Order of two Bloch levels at X in an orthorhombic lattice with space group Pcc2

A particle in the infinite continuum has H = −∇² + V, with

V = −0.2 C₁ + 0.3 C₂ − 0.2 C₃ − 0.4 C₄
C₁ = cos x
C₂ = cos y
C₃ = sin 2z
C₄ = sin x sin y cos z

The coordinates are the phases bᵢ·r of the cell's reciprocal basis, so ∇² = ∂x² + 1.5∂y² + 0.5∂z², with energies in units of ħ²b₁²/2m. Reciprocal vectors G = (h, j, l) have integer entries, and |G|² = h² + 1.5j² + 0.5l².

At Bloch vector k = (1/2, 0, 0), sector A is even under (x, y, z) → (−x, y, z + π) and (−x, −y, z). Sector B is even under (x, −y, z + π), and odd under (−x, y, z + π). Bound their lowest levels, E_A and E_B, and Δ = E_B − E_A.

Bounds are rounded outwards (lower ones down, upper ones up). Percentages, and bounds on Δ for this V, come from the printed numbers.

Term by term V ≥ −(0.2×1 + 0.3×1 + 0.2×1 + 0.4×1) = −1.1, and subdividing the cell proves V ≥ v = −0.71.

Sector A has symmetrized waves of kinetic energy 0.25, 1.75, 2.25, …, of which eleven are needed.

function | kinetic energy t | mean square
f₁ = cos(x/2) | 0.25 | 1/2
f₂ = cos(x/2) cos y | 1.75 | 1/4
f₃ = cos(3x/2) | 2.25 | 1/2
f₄ = sin(x/2) sin y cos z | 2.25 | 1/8
f₅ = cos(x/2) sin 2z | 2.25 | 1/4
f₆ = cos(3x/2) cos y | 3.75 | 1/4
f₇ = cos(x/2) cos y sin 2z | 3.75 | 1/8
f₈ = sin(3x/2) sin y cos z | 4.25 | 1/8
f₉ = cos(x/2) cos 2y | 6.25 | 1/4
f₁₀ = sin(x/2) sin 2y cos z | 6.75 | 1/8
f₁₁ = sin(3x/2) sin 2y cos z | 8.75 | 1/8

C₁f₁ = (1/2) f₁ + (1/2) f₃
C₂f₁ = f₂
C₃f₁ = f₅
C₄f₁ = (1/2) f₄ + (1/2) f₈
Vf₁ = −0.1 f₁ + 0.3 f₂ − 0.1 f₃ − 0.2 f₄ − 0.2 f₅ − 0.2 f₈
C₁f₂ = (1/2) f₂ + (1/2) f₆
C₂f₂ = (1/2) f₁ + (1/2) f₉
C₃f₂ = f₇
C₄f₂ = (1/4) f₁₀ + (1/4) f₁₁
Vf₂ = 0.15 f₁ − 0.1 f₂ − 0.1 f₆ − 0.2 f₇ + 0.15 f₉ − 0.1 f₁₀ − 0.1 f₁₁

So f₁ has energy θ = 0.25 − 0.1 = 0.15, and squared couplings (after normalization) w₂ = 0.3²/2 = 0.045, w₃ = 0.1² = 0.01, w₄ = 0.2²/4 = 0.01, w₅ = 0.2²/2 = 0.02 and w₈ = 0.2²/4 = 0.01. Orthogonal to f₁ and f₂, H ≥ t + v ≥ 2.25 − 0.71 = 1.54. So E = 0.0903 is a lower bound if the Schur complement of H − E on f₁ and f₂ is nonnegative. Each other function lowers that by at most the product of its couplings over t + v − E, which leaves 1/2 × [[a, b], [b, c]], with
a = 0.0597 − 0.04/1.4497 − 0.01/3.4497 ≥ 0.0292
c = 0.77985 − 0.015/2.9497 − 0.01125/5.4497 − 0.0025/5.9497 − 0.0025/7.9497 ≥ 0.77196
b = 0.15
As a > 0 and ac ≥ b², E_A ≥ 0.0903. From above, f₁ + u f₂ has energy (0.15 + 0.3 u + 0.825 u²)/(1 + 0.5 u²), and u = −0.2 gives E_A ≤ 0.1206.

Sector B starts at t = 0.25, 1.75, 2.25, …, of which eleven are needed.

function | t | mean square
g₁ = sin(x/2) | 0.25 | 1/2
g₂ = sin(x/2) cos y | 1.75 | 1/4
g₃ = sin(3x/2) | 2.25 | 1/2
g₄ = cos(x/2) sin y cos z | 2.25 | 1/8
g₅ = sin(x/2) sin 2z | 2.25 | 1/4
g₆ = sin(3x/2) cos y | 3.75 | 1/4
g₇ = sin(x/2) cos y sin 2z | 3.75 | 1/8
g₈ = cos(3x/2) sin y cos z | 4.25 | 1/8
g₉ = sin(x/2) cos 2y | 6.25 | 1/4
g₁₀ = cos(x/2) sin 2y cos z | 6.75 | 1/8
g₁₁ = cos(3x/2) sin 2y cos z | 8.75 | 1/8

C₁g₁ = −(1/2) g₁ + (1/2) g₃
C₂g₁ = g₂
C₃g₁ = g₅
C₄g₁ = (1/2) g₄ − (1/2) g₈
Vg₁ = 0.1 g₁ + 0.3 g₂ − 0.1 g₃ − 0.2 g₄ − 0.2 g₅ + 0.2 g₈
C₁g₂ = −(1/2) g₂ + (1/2) g₆
C₂g₂ = (1/2) g₁ + (1/2) g₉
C₃g₂ = g₇
C₄g₂ = (1/4) g₁₀ − (1/4) g₁₁
Vg₂ = 0.15 g₁ + 0.1 g₂ − 0.1 g₆ − 0.2 g₇ + 0.15 g₉ − 0.1 g₁₀ + 0.1 g₁₁

Here θ = 0.25 + 0.1 = 0.35, and w₂ = 0.3²/2 = 0.045, w₃ = 0.1² = 0.01, w₄ = 0.2²/4 = 0.01, w₅ = 0.2²/2 = 0.02 and w₈ = 0.2²/4 = 0.01. Keeping g₁ and g₂, with E = 0.2859 below 2.25 − 0.71:
a = 0.0641 − 0.04/1.2541 − 0.01/3.2541 ≥ 0.02913
c = 0.78205 − 0.015/2.7541 − 0.01125/5.2541 − 0.0025/5.7541 − 0.0025/7.7541 ≥ 0.7737
b = 0.15
As a > 0 and ac ≥ b², E_B ≥ 0.2859. From above, g₁ + u g₂ has energy (0.35 + 0.3 u + 0.925 u²)/(1 + 0.5 u²), and u = −0.2 gives E_B ≤ 0.3206.

So far 0.1653 ≤ Δ ≤ 0.2303, which already puts A lower. Now let P project on a sector's n functions of least kinetic energy, listed above or not. Ritz's upper bound ignores the rest. Schur's lower bound keeps the couplings to them, but lowers V to −0.71 among them. Aronszajn's lowers W = V + 0.71 ≥ 0 to WP(PWP)⁻¹PW, and also bounds the second level, which Temple's inequality needs.

sector | n | Ritz (upper) | Schur | Aronszajn | Temple | (upper − best lower)/splitting | time
A | 1 | 0.150 | 0.073 | 0.081 | 0.053 | 35% | 4 ms
A | 7 | 0.1025 | 0.0985 | 0.0986 | 0.0938 | 2.0% | 5 ms
A | 16 | 0.09933 | 0.09917 | 0.09917 | 0.09871 | 0.081% | 6 ms
A | 36 | 0.0991868 | 0.0991854 | 0.0991854 | 0.0991779 | 0.00071% | 10 ms
B | 1 | 0.350 | 0.258 | 0.266 | 0.228 | 42% | 4 ms
B | 7 | 0.3001 | 0.2964 | 0.2965 | 0.2925 | 1.8% | 5 ms
B | 16 | 0.29726 | 0.29708 | 0.29708 | 0.29657 | 0.091% | 6 ms
B | 36 | 0.2971011 | 0.2970993 | 0.2970993 | 0.2970898 | 0.00091% | 8 ms

Hence 0.1979125 ≤ Δ ≤ 0.1979157, and A is lower. Among all the levels at this k (uncertified), E_A is band 1 and E_B is band 2.

First-order perturbation theory gives Δ = 0.2. Second order gives 0.15 − 0.045/1.5 − 0.04/2 − 0.01/4 ≈ 0.09750 for A, which is provably too low, by about 0.85% of |Δ|. For B it gives 0.35 − 0.045/1.5 − 0.04/2 − 0.01/4 ≈ 0.29750, which is provably too high, by about 0.20% of |Δ|.

By Hellmann–Feynman, ⟨C⟩ is a level's slope in that term's amplitude. The means in the converged states are uncertified, and the last column is proved.

term | mean in f₁ | in state A | in g₁ | in state B | Δ without the term
C₁ | 1/2 | 0.54 | −1/2 | −0.44 | [−0.000001, 0.000001]
C₂ | 0 | −0.19 | 0 | −0.19 | [0.197, 0.198]
C₃ | 0 | 0.10 | 0 | 0.10 | [0.197, 0.198]
C₄ | 0 | 0.03 | 0 | 0.04 | [0.199, 0.200]